Ground-state bootstrap of three coupled Kerr oscillators with two-photon driving

Bosonic modes a, b and c have, with no cut-off on the number of quanta,
  H = a†²a² + 0.5(a†² + a²) + b†²b² + 0.5(b†² + b²) + c†²c² + 0.5(c†² + c²) − 0.5(a†²b + b†a²) − 0.5(a†²c + c†a²).
Bound its lowest eigenvalue E₀ on both sides.

Bounds, including derived ones, are rounded outwards (lower ones down, upper ones up). Widths and growth factors come from the printed numbers.

Means are taken in a ground state, averaged over a → −a, (b, c) → (c, b) and complex conjugation, so they are real. The equations of motion are
  [a, H] = 2a†a² − a†b − a†c + a†
  [b, H] = 2b†b² − 0.5a² + b†
  [c, H] = 2c†c² − 0.5a² + c†
Stationarity, ⟨[O, H]⟩ = 0, gives
  O = b: 2⟨b†b²⟩ − 0.5⟨a²⟩ + ⟨b⟩ = 0
  O = a²: 4⟨a†a³⟩ − 2⟨a†ab⟩ − 2⟨a†ac⟩ + 2⟨a²⟩ + 2⟨a†a⟩ − ⟨b⟩ − ⟨c⟩ + 1 = 0
  O = b²: 4⟨b†b³⟩ − ⟨a²b⟩ + 2⟨b²⟩ + 2⟨b†b⟩ + 1 = 0
  O = c²: 4⟨c†c³⟩ − ⟨a²c⟩ + 2⟨c²⟩ + 2⟨c†c⟩ + 1 = 0
  O = b†a²: 4⟨a†b†a³⟩ − 2⟨b†²a²b⟩ + 0.5⟨a†²a²⟩ − 2⟨a†b†ab⟩ − 2⟨a†c†ab⟩ − ⟨a²b⟩ + 2⟨b†a²⟩ + 2⟨a†ab⟩ − ⟨b†b⟩ − ⟨c†b⟩ + ⟨b⟩ = 0
No operator lowers the ground energy, so ⟨O†[H, O]⟩ ≥ 0:
  O = a: −2⟨a†²a²⟩ + ⟨b†a²⟩ + ⟨c†a²⟩ − ⟨a²⟩ ≥ 0
  O = a†: 2⟨a†²a²⟩ − ⟨b†a²⟩ − ⟨c†a²⟩ + ⟨a²⟩ + 4⟨a†a⟩ ≥ 0
  O = b: −2⟨b†²b²⟩ + 0.5⟨b†a²⟩ − ⟨b²⟩ ≥ 0
  O = b†: 2⟨b†²b²⟩ − 0.5⟨b†a²⟩ + ⟨b²⟩ + 4⟨b†b⟩ ≥ 0
  O = a†a: 2⟨b†a²⟩ + 2⟨c†a²⟩ − 2⟨a²⟩ ≥ 0
  O = a†b: 2⟨a†²b†a²b⟩ − 2⟨a†b†²ab²⟩ + 0.5⟨a†b†a³⟩ − ⟨b†²a²b⟩ − ⟨b†c†a²b⟩ + ⟨b†a²b⟩ − ⟨a†ab²⟩ + 4⟨a†b†ab⟩ − 2⟨b†²b²⟩ + 0.5⟨b†a²⟩ − ⟨b²⟩ ≥ 0

By themselves, squares O†O with O above degree 2 add nothing, since their leading terms can't cancel. They count in the rows that impose both ⟨O†O⟩ ≥ 0 and ⟨O†[H, O]⟩ ≥ 0. The table has the least and greatest ⟨H⟩ that the constraints allow, for all O up to a degree, from exactly checked semidefinite duals. The width between them is relative to 0.257, the best upper bound's gain over the best coherent state, whose energy is about −1.437.

constraints | free moments | lower | upper | width | seconds
squares only | 39 | −1.747 | none | — | 0.09
both, degree 2 | 68 | −1.747 | −0.597 | 4.5 | 0.3
both, degree 3 | 240 | −1.6992 | −1.189 | 2.0 | 8

A trial state with 18 oscillator states a mode gives E₀ ≤ −1.6937. With constraints left out at degree 3, each bound's distance from the opposite end of the best interval, [−1.6992, −1.6937], grows by the factor in brackets:

restriction | lower | upper
O above degree 2 only annihilates | −1.743 (×9.0) | −0.913 (×1.5)
O above degree 2 has at most one creation operator | −1.715 (×3.9) | −1.053 (×1.3)
no O above degree 2 mixes modes | −1.736 (×7.7) | −0.974 (×1.4)
⟨O†[H, O]⟩ ≥ 0 only to degree 2, stationarity kept | −1.6996 (×1.1) | −1.096 (×1.2)
⟨O†O⟩ only to degree 2 | −1.747 (×9.7) | −0.707 (×1.9)

With ⟨H⟩ at most the trial state's energy, the constraints bound other means, beside uncertified values.

mean of | certified at degree 3 | an optimum with squares only
a†a | [1.05, 1.45] | 1.67
b†b | [0.925, 0.948] | 0.97
a†²a² | [1.297, 1.351] | 1.39
a†² + a² | [−1.638, −1.563] | −1.56
a†b†ab | [0.86, 1.27] | 1.60

The best coherent state, rounded to a = 0.5 + 0.9i, b = −0.1 + 0.9i and c = −0.1 + 0.9i, gives E₀ ≤ −1.423. The ratio ⟨a†²a²⟩/⟨a†a⟩² is in [0.61, 1.23], which doesn't decide between bunching and antibunching.